Bounds on the magnetization of the t–J model on the chain at n = 1/2

Spin-½ electrons move on an infinite one-dimensional lattice, and the operators c are projected so that no site is doubly occupied. The bonds are j–(j+1). Each site has two bonds.

  H = Σ_bonds [−t T_ij + J(S_i·S_j − (1/4) n_i n_j)],

with T_ij = Σ_σ (c†_iσ c_jσ + h.c.), n_i = n_i↑ + n_i↓ and S_i the spin at i. Here t = 1 and J = 0.2. There are n = 1/2 electrons per site. Let m be twice the total Sᶻ per site, and e(m) the lowest energy per site at that m. How large can m be in a ground state, with and without a field term −b m?

Bounds are rounded outwards (lower ones down, upper ones up), and the lines' intercepts down. Percentages come from the printed numbers, and the percentage of saturation is rounded up.

Lower bounds come from Anderson's argument. In a symmetry-averaged state equivalent terms have equal means, so one cell of H − μ Σ n_i − 2bSᶻ has the same mean as any cluster operator h with the same total coefficient for each type of term. That mean is at least the lowest level of h over all particle numbers. The coefficients are optimized on the sites 0 1 2 3 4, and then on 0 1 2 3 4 5 6 7 8, there with T_ij and S_i·S_j allowed on further pairs, in 5 s a point. Upper bounds are from matrix-product states of bond dimension up to 56. The gap between the two is given relative to the energy 0.6452 that the lowest trial state gains over uncorrelated sites, filled at random. These have energy −0.0125.

At m = 1/10, with sites numbered from 1 as listed, the coefficients on five sites, at μ = −0.15 and b = 0.03, round to
  h = −0.34(T_12 + T_45)/2 − 0.66(T_23 + T_34)/2 + 0.1(S_1·S_2 + S_4·S_5)/2 + 0.1(S_2·S_3 + S_3·S_4)/2 − 0.05(n_2 n_3 + n_3 n_4)/2 + 0.02(n_1 + n_5)/2 + 0.08(n_2 + n_4)/2 + 0.05 n_3 − 0.04(Sᶻ_2 + Sᶻ_4)/2 − 0.02 Sᶻ_3.
With 0, 1, 2, … electrons the lowest levels are about 0.00, −0.46, −0.616, −0.617, −0.47, 0.001. The proved minimum gives e ≥ −0.6168 − 0.15 × 0.5 + 0.03 × 0.1 = −0.6888. A separate certificate, not shown, has less rounded coefficients, and its own minimum over all particle numbers gives −0.6882.

At m = 1/3, the coefficients on five sites, at μ = −0.12 and b = 0.06, round to
  h = −0.32(T_12 + T_45)/2 − 0.68(T_23 + T_34)/2 − 0.01(S_1·S_2 + S_4·S_5)/2 + 0.21(S_2·S_3 + S_3·S_4)/2 − 0.05(n_2 n_3 + n_3 n_4)/2 + 0.01(n_1 + n_5)/2 + 0.05(n_2 + n_4)/2 + 0.06 n_3 − 0.03(Sᶻ_1 + Sᶻ_5)/2 − 0.03(Sᶻ_2 + Sᶻ_4)/2 − 0.06 Sᶻ_3.
The levels are about 0.00, −0.48, −0.637, −0.637, −0.50, −0.05. The proved minimum gives e ≥ −0.6374 − 0.12 × 0.5 + 0.06 × 1/3 = −0.6774. A separate certificate with less rounded coefficients gives −0.6773.

The table's other lower bounds, including all those on 9 sites, come from separate certificates that are not shown. Unless stated otherwise, what follows uses the better lower bound in each row. Full polarization is m = 1/2. Each certificate holds at every m, as a line of slope b below e(m).
m | lower bound, 5 sites | lower bound, 9 sites | upper bound | gap | the better bound's line
0 | −0.6899 | −0.6690 | −0.6577 | 1.8% | −0.669
1/10 | −0.6882 | −0.6678 | −0.6565 | 1.8% | −0.6702 + 0.024m
1/6 | −0.6859 | −0.6656 | −0.6545 | 1.7% | −0.6718 + 0.037m
1/4 | −0.6822 | −0.6621 | −0.6510 | 1.7% | −0.6746 + 0.05m
3/10 | −0.6793 | −0.6595 | −0.6485 | 1.7% | −0.676 + 0.055m
1/3 | −0.6773 | −0.6576 | −0.6466 | 1.7% | −0.6776 + 0.06m
1/2 | −0.6667 | −0.6473 | −0.6366 | 1.7% | –
At full polarization any large enough b will do, so no line is listed.

Without a field, no line may lie above a trial energy at the ground state's m. Here the state with m = 0 reaches −0.6577, so m ≤ (−0.6577 + 0.6776)/0.06 ≤ 0.34. That is 68% of saturation at most. By convexity and spin reversal e(0) is the minimum, so full polarization costs at least −0.6473 + 0.6577 = 0.0104 and at most −0.6366 + 0.6690 = 0.0324 per site. To beat the state with m = 1/10, saturation needs b ≥ (−0.6473 + 0.6565)/0.4 ≥ 0.023.

In a field, m minimizes e − bm. A line a + sm and a trial value Φ of e − bm then require a + (s − b)m ≤ Φ.
  At b = 0.02 the state with m = 1/10 reaches −0.6585, so m ≤ (−0.6585 + 0.6776)/(0.06 − 0.02) ≤ 0.48.
  At b = 0.04 the table's lines give no useful limit on m.

Convexity also brackets the field that holds a given m between chords (lower limits under 0.01 are left out):
  m = 1/10: b ≤ (−0.6366 + 0.6678)/0.4 ≤ 0.08
  m = 1/6: b ≤ (−0.6366 + 0.6656)/(1/3) ≤ 0.09
  m = 1/4: b ≤ (−0.6366 + 0.6621)/0.25 ≤ 0.11
  m = 3/10: b ≤ (−0.6366 + 0.6595)/0.2 ≤ 0.12
  m = 1/3: b ≤ (−0.6366 + 0.6576)/(1/6) ≤ 0.13